Kambe's coupling scheme for a Heisenberg magnet on a graph of six sites and 13 bonds

Site i has spin sᵢ and spin vector Sᵢ (ħ = 1). Find the lowest eigenvalue E₀, and the fields h at which the magnetization jumps when −hΣᵢ Sᵢᶻ is added, for
  (a) H = S₁·S₂ + 5S₁·S₃ + 5S₁·S₄ + S₁·S₅ + S₁·S₆ + 5S₂·S₃ + 5S₂·S₄ + S₂·S₅ + S₂·S₆ + S₃·S₅ + S₃·S₆ + S₄·S₅ + S₄·S₆, with spin 1/2 on sites 1 and 2; 1 on sites 3, 4, 5 and 6
  (b) H = 2S₁·S₂ + 3S₁·S₃ + 3S₁·S₄ + 3S₁·S₅ + 3S₁·S₆ + 3S₂·S₃ + 3S₂·S₄ + 3S₂·S₅ + 3S₂·S₆ + 3S₃·S₅ + 3S₃·S₆ + 3S₄·S₅ + 3S₄·S₆, with all spins 1/2
  (c) H = 2S₁·S₂ − 2S₁·S₃ − 2S₁·S₄ + 3S₁·S₅ + 3S₁·S₆ − 2S₂·S₃ − 2S₂·S₄ + 3S₂·S₅ + 3S₂·S₆ + 3S₃·S₅ + 3S₃·S₆ + 3S₄·S₅ + 3S₄·S₆, with all spins 1/2
  (d) H = S₁·S₂ + 4S₁·S₃ + 4S₁·S₄ + 3S₁·S₅ + 3S₁·S₆ + 4S₂·S₃ + 4S₂·S₄ + 3S₂·S₅ + 3S₂·S₆ + 3S₃·S₅ + 3S₃·S₆ + 3S₄·S₅ + 3S₄·S₆, with all spins 1/2

(a) Let A = S₁ + S₂, B = S₃ + S₄, C = A + B, D = S₅ + S₆, S = C + D. Then
  H = S₁·S₂ + 5A·B + C·D = −2A² − (5/2)B² + 2C² − (1/2)D² + (1/2)S² − 3/4.
These squares commute, a group of spin p has the square p(p + 1), and only the triangle rule ties their spins. For each spin of each group, keep the least sum of the terms within it, with the spins of its two parts that reach it:
  For A, spin 0 gives 0; 1 gives −4
  For B, spin 0 gives 0; 1 gives −5; 2 gives −15
  For C, spin 0 from (1, 1) gives −4 − 5 = −9; 1 from (1, 2) gives −4 − 15 + 4 = −15; 2 from (1, 2) gives −4 − 15 + 12 = −7; 3 from (1, 2) gives −4 − 15 + 24 = 5
  For D, spin 0 gives 0; 1 gives −1; 2 gives −3
  For S, spin 0 from (1, 1) gives −15 − 1 = −16; 1 from (1, 2) gives −15 − 3 + 1 = −17; 2 from (1, 2) gives −15 − 3 + 3 = −15; 3 from (1, 2) gives −15 − 3 + 6 = −12; 4 from (2, 2) gives −7 − 3 + 10 = 0; 5 from (3, 2) gives 5 − 3 + 15 = 17

So E₀ = −17 − 3/4 = −71/4, at total spin 1. Minimizing each square separately would give −91/4, 28% too low. The slopes of the lower convex hull of the last line are the fields: the magnetization jumps to 2 at h = 2, to 3 at h = 3, to 4 at h = 12 and to 5 at h = 17.

(b) With the same groups,
  H = 2S₁·S₂ + 3A·B + 3C·D = −(1/2)A² − (3/2)B² − (3/2)D² + (3/2)S² − 3/2.
The least partial sums are
  For A, spin 0 gives 0; 1 gives −1
  For B, spin 0 gives 0; 1 gives −3
  For C, spin 0 from (1, 1) gives −1 − 3 = −4; 1 from (1, 1) gives −1 − 3 = −4; 2 from (1, 1) gives −1 − 3 = −4
  For D, spin 0 gives 0; 1 gives −3
  For S, spin 0 from (1, 1) gives −4 − 3 = −7; 1 from (0, 1) gives −4 − 3 + 3 = −4; 2 from (1, 1) gives −4 − 3 + 9 = 2; 3 from (2, 1) gives −4 − 3 + 18 = 11

So E₀ = −7 − 3/2 = −17/2, at total spin 0. Every square is at its own optimum. The magnetization jumps to 1 at h = 3, to 2 at h = 6 and to 3 at h = 9.

(c) With the same groups,
  H = 2S₁·S₂ − 2A·B + 3C·D = 2A² + B² − (5/2)C² − (3/2)D² + (3/2)S² − 3/2.
The least partial sums are
  For A, spin 0 gives 0; 1 gives 4
  For B, spin 0 gives 0; 1 gives 2
  For C, spin 0 from (0, 0) gives 0; 1 from (0, 1) gives 2 − 5 = −3; 2 from (1, 1) gives 4 + 2 − 15 = −9
  For D, spin 0 gives 0; 1 gives −3
  For S, spin 0 from (1, 1) gives −3 − 3 = −6; 1 from (2, 1) gives −9 − 3 + 3 = −9; 2 from (2, 1) gives −9 − 3 + 9 = −3; 3 from (2, 1) gives −9 − 3 + 18 = 6

So E₀ = −9 − 3/2 = −21/2, at total spin 1. Minimizing each square separately would give −39/2, 86% too low. The magnetization jumps to 2 at h = 6 and to 3 at h = 9.

(d) With the same groups,
  H = S₁·S₂ + 4A·B + 3C·D = −(3/2)A² − 2B² + (1/2)C² − (3/2)D² + (3/2)S² − 3/4.
The least partial sums are
  For A, spin 0 gives 0; 1 gives −3
  For B, spin 0 gives 0; 1 gives −4
  For C, spin 0 from (1, 1) gives −3 − 4 = −7; 1 from (1, 1) gives −3 − 4 + 1 = −6; 2 from (1, 1) gives −3 − 4 + 3 = −4
  For D, spin 0 gives 0; 1 gives −3
  For S, spin 0 from (1, 1) gives −6 − 3 = −9; 1 from (0, 1) gives −7 − 3 + 3 = −7; 2 from (1, 1) gives −6 − 3 + 9 = 0; 3 from (2, 1) gives −4 − 3 + 18 = 11

So E₀ = −9 − 3/4 = −39/4, at total spin 0. Minimizing each square separately would give −43/4, 10% too low. The magnetization jumps to 1 at h = 2, to 2 at h = 7 and to 3 at h = 11.